A one-dimensional cluster A₂BC with contact forces

The real line holds two bosons A of mass 1, one particle B of mass 1 and one particle C of mass 5. H = Σpᵢ²/2mᵢ + Σgᵢⱼδ(xᵢ − xⱼ) over six pairs (ħ = 1), where g(AA) = −4, g(AB) = −2, g(AC) = −2 and g(BC) = −1. Is A₂BC stable, and where is the bottom E of its spectrum?

Decimal bounds, including those on the margin of stability, are rounded outwards (lower ones down, upper ones up). Percentages come from the printed bounds.

A pair of reduced mass μ has the cusp exp(−κ|x|), with κ = −μg: κ(AA) = 4 × 1/2 = 2, κ(AB) = 2 × 1/2 = 1, κ(AC) = 2 × 5/6 = 5/3 and κ(BC) = 1 × 5/6 = 5/6. So A₂ is bound at −½ × 2 × 4 = −4, AB is bound at −½ × 1 × 2 = −1, AC is bound at −½ × 5/3 × 2 = −5/3 and BC is bound at −½ × 5/6 × 1 = −5/12.

Hall–Post: the internal kinetic energy is the sum of the pairs' relative ones with weights (mᵢ + mⱼ)/8, and each weight divides that pair's energy. That gives E ≥ −4/(1/4) − 2 × 1/(1/4) − 2 × (5/3)/(3/4) − (5/12)/(3/4) = −29.

Barta: E is at least the least Hψ/ψ of any positive ψ. The product ψ of the six cusps cancels every δ, and decays in each gap at the rate a = Σκ of the pairs spanning it. With vᵢ = −∂ᵢ ln ψ/mᵢ, the six orderings up to reflection have
ordering | a | v | Hψ/ψ = −Σ½mv² | probability, rounded to sum to 1
AABC | 14/3, 16/3, 25/6 | −14/3, −2/3, 7/6, 5/6 | −98/9 − 2/9 − 49/72 − 125/72 = −487/36 | 0.1364
AACB | 14/3, 16/3, 17/6 | −14/3, −2/3, 1/2, 17/6 | −98/9 − 2/9 − 5/8 − 289/72 = −63/4 | 0.2007
ABAC | 14/3, 11/2, 25/6 | −14/3, −5/6, 4/3, 5/6 | −98/9 − 25/72 − 8/9 − 125/72 = −499/36 | 0.1323
ABCA | 14/3, 11/2, 14/3 | −14/3, −5/6, 1/6, 14/3 | −98/9 − 25/72 − 5/72 − 98/9 = −799/36 | 0.1181
ACAB | 14/3, 11/2, 17/6 | −14/3, −1/6, 8/3, 17/6 | −98/9 − 5/72 − 32/9 − 289/72 = −667/36 | 0.1946
BAAC | 17/6, 11/2, 25/6 | −17/6, −8/3, 4/3, 5/6 | −289/72 − 32/9 − 8/9 − 125/72 = −367/36 | 0.2179
The least value, in ABCA, proves E ≥ −799/36 ≥ −22.1945. The probabilities go as 1/Πa, and averaging with their unrounded values gives E ≤ −15.2879.

The v need not be a gradient. Squaring ∂ᵢ + mᵢvᵢ proves E ≥ −max Σ½mv² whenever the separation speeds of two neighbours, before and after their exchange, add up to at least −2g: 8 for AA, 4 for AB, 4 for AC and 2 for BC. The optimum rounds to this, with v reversed and negated in mirror images.
ordering | v | Σ½mv²
AABC | −4.96, −0.96, 1.03, 0.98 | 15.69305
AACB | −4.74, −0.74, 0.57, 2.62 | 15.75205
ABAC | −4.81, −1.38, 0.63, 1.11 | 15.79895
ABCA | −4.08, −0.78, 0.22, 3.74 | 15.7422
ACAB | −3.97, −0.3, 2.39, 3.09 | 15.73555
BAAC | −3.7, −3.13, 0.87, 1.2 | 15.7219
In AACB, for instance, AA has 2 × 4 = 8, AC has 1.31 + 2.69 = 4 with ACAB and CB has 2.05 − 0.05 = 2 with AABC. Hence E ≥ −15.79895.

For an upper bound, let the rate in a gap depend freely on the two groups that it separates: a = 4.5 for A–ABC, 3 for B–A₂C, 4.9 for C–A₂B, 5.5 for A₂–BC and 5.7 for AB–AC.
ordering | probability, rounded to sum to 1 | v | Σ½mv² | contacts Σga
AABC | 0.1303 | −4.5, −1, 0.6, 0.98 | 13.21 | −18 − 11 − 4.9 = −33.9
AACB | 0.2129 | −4.5, −1, 0.5, 3 | 15.75 | −18 − 11 − 3 = −32
ABAC | 0.1258 | −4.5, −1.2, 0.8, 0.98 | 13.57 | −9 − 11.4 − 9.8 = −30.2
ABCA | 0.1369 | −4.5, −1.2, 0.24, 4.5 | 21.11 | −9 − 5.7 − 9 = −23.7
ACAB | 0.2054 | −4.5, −0.24, 2.7, 3 | 18.41 | −9 − 11.4 − 6 = −26.4
BAAC | 0.1887 | −3, −2.7, 0.8, 0.98 | 10.87 | −6 − 22.8 − 9.8 = −38.6
The unrounded entries give E ≤ −15.4751, and sums of 3, 8 and 24 such functions, with identical particles told apart and then symmetrized, give −15.5037, −15.5665 and −15.5948 (1.3 s).

Against E ≤ −15.5948, relative gaps are 86% for Hall–Post, 42% for Barta and 0.93% for the unrounded v, whose bound is −15.7406 (20 ms). Uncertified, the optimum's multipliers (and the trial state) give probability 0.224 (0.219) to AACB, 0.224 (0.215) to ACAB and 0.149 (0.171) to BAAC, the trial state's three likeliest orderings, while ⟨δ⟩ is 2.67 (2.63) for AA, 1.95 (1.93) for AB, 2.75 (2.72) for AC and 2.00 (2.05) for BC.

The same bound on the fragments gives thresholds of at least −9.8493 for B + A₂C, at least −7.5327 for C + A₂B, −53/12 for A₂ + BC, at least −4.0598 for A + ABC and −8/3 for AB + AC. So A₂BC is stable, by at least 5.7455, or about 37% of |E|.